Barta bounds for the odd (2,1) level of charges 1 and 1 in a plane at R = 8

An electron in ℝ² has H = −½Δ − 1/r_A − 1/r_B in atomic units, with A and B fixed 8 apart. With ξ = (r_A+r_B)/8 and η = (r_B−r_A)/8, the odd (2,1) state is y f(ξ)g(η), y being the coordinate across the axis, where f has 2 nodes and g has one node. We enclose its energy E without any integral.

Bounds are rounded outwards (lower ones down, upper ones up). Gaps come from the printed bounds.

For E = −(1/32)p², 2r_Ar_B(H−E) acts on fg as the sum of
X = −(ξ²−1)∂² − 3ξ∂ + p²(ξ²−1) − 16ξ and Y = −(1−η²)∂² + 3η∂ + p²(1−η²).
X's third eigenvalue α and Y's second β grow with p and cancel at this level, so α + β ≥ 0 at some p proves E ≥ −(1/32)p². Barta's inequality, applied between the nodes, keeps them within the ranges of Xf/f and Yg/g for trial functions with the right numbers of nodes. These ratios have poles unless Xf and Yg vanish at the nodes.

From below, take p = 1.727, t = (ξ−1)/(ξ+1) in [0,1), and f = (ξ+1)^(3.133) e^(−1.727ξ)h(t). Then Xf/f has the term (3.454×4.633 − 16)ξ ≥ 0.002382, and the rest is −15.5209 − 11.3822t − [t(1−t)²h″ + (1.5 − 2.642t − 5.766t²)h′]/h. Put h = (t−0.1834)(t−0.4662)exp(∫v dt) with v ≈ 0.1815 − 0.0226t, which makes Xf vanish at 0.1834 and 0.4662. That makes the rest
−4.3969 − 0.0875t + 0.1384t² − 0.0672t³ + 0.0092t⁴ − 0.0005t⁵,
whose turning and end values are −4.3969 at t = 0, −4.4140 at 0.45 and −4.4045 at 1. Adding the ξ term's 0.002382, α ≥ −4.412.
Put g = ηexp(∫v dη) with v = 0.494η. Then Yg/g = 2.9825 − 2.9825η² − (1−η²)(0.494 + 0.2440η²) + 3η(0.494η) − (−2.012 − 0.988η²), the last bracket coming from differentiating the factor η. That is
4.5005 − 0.2626η² + 0.2440η⁴,
whose turning and end values are 4.5005 at η = 0, 4.4299 at ±0.73 and 4.4820 at ±1. So β ≥ 4.429, α + β ≥ 0.017, and E ≥ −(1/32)(1.727)² ≥ −0.09321. Here and below, coefficients are shown rounded, but each step and value uses the exact ones.

From above, take p = 1.723, and f = (ξ+1)^(3.143) e^(−1.723ξ)h(t). Then Xf/f has the term (3.446×4.643 − 16)ξ ≤ −0.000222, and the rest is −15.5453 − 11.4499t − [t(1−t)²h″ + (1.5 − 2.606t − 5.786t²)h′]/h. Put h = (t−0.18453)(t−0.46754)exp(∫v dt) with v ≈ 0.1893 − 0.0301t, which makes Xf vanish at 0.18453 and 0.46754. That makes the rest
−4.4922 − 0.0207t + 0.0809t² − 0.0832t³ + 0.0132t⁴ − 0.0009t⁵,
whose turning and end values are −4.4922 at t = 0, −4.4937 at 0.17, −4.4918 at 0.57 and −4.5029 at 1. Adding the ξ term's −0.000222, α ≤ −4.492.
Put g = ηexp(∫v dη) with v = 0.4948η. Then Yg/g = 2.9687 − 2.9687η² − (1−η²)(0.4948 + 0.2448η²) + 3η(0.4948η) − (−2.0104 − 0.9896η²)
= 4.4843 − 0.2448η² + 0.2448η⁴,
whose turning and end values are 4.4843 at η = 0, 4.4232 at ±0.71 and 4.4844 at ±1. So β ≤ 4.485, α + β ≤ −0.007, and E ≤ −(1/32)(1.723)² ≤ −0.09277.

At p = 1.727, α's floor −4.412 becomes −5.69 with the node 0.1834 at 0.1734, −12.56 with the node 0.1834 at 0.1934, −16.39 with the node 0.4662 at 0.4562 and −5.80 with the node 0.4662 at 0.4762. At p = 1.727, β's floor 4.429 becomes 3.00 without the coefficient 0.494. Without (ξ+1)^(3.133), Xf/f would fall like −10.819ξ and give no bound.

Tuning p, the nodes and the polynomials in the two exponents, of the listed degrees in t and η, gives these bounds on E. It starts from a fit to the finite-difference results below. The slack is how far the floors lie under α and β at the true p.
degrees | lower | upper | gap/(−E) | slack under α, β | time
2, 0 | −0.101 | −0.086 | 16% | 0.002, 1 | 50 ms
2, 2 | −0.09310 | −0.09280 | 0.32% | 0.002, 0.02 | 50 ms
3, 4 | −0.0930180 | −0.0930113 | 0.0072% | 2×10⁻⁵, 0.0007 | 60 ms
3, 6 | −0.09301507 | −0.09301449 | 0.00062% | 2×10⁻⁵, 2×10⁻⁵ | 60 ms
4, 8 | −0.093014930 | −0.093014912 | 1.9×10⁻⁵% | 2×10⁻⁶, <10⁻⁶ | 80 ms

Finite differences, uncertified, give E ≈ −0.0930149 and α = −β ≈ −4.442, with f vanishing at t ≈ 0.184 and 0.467.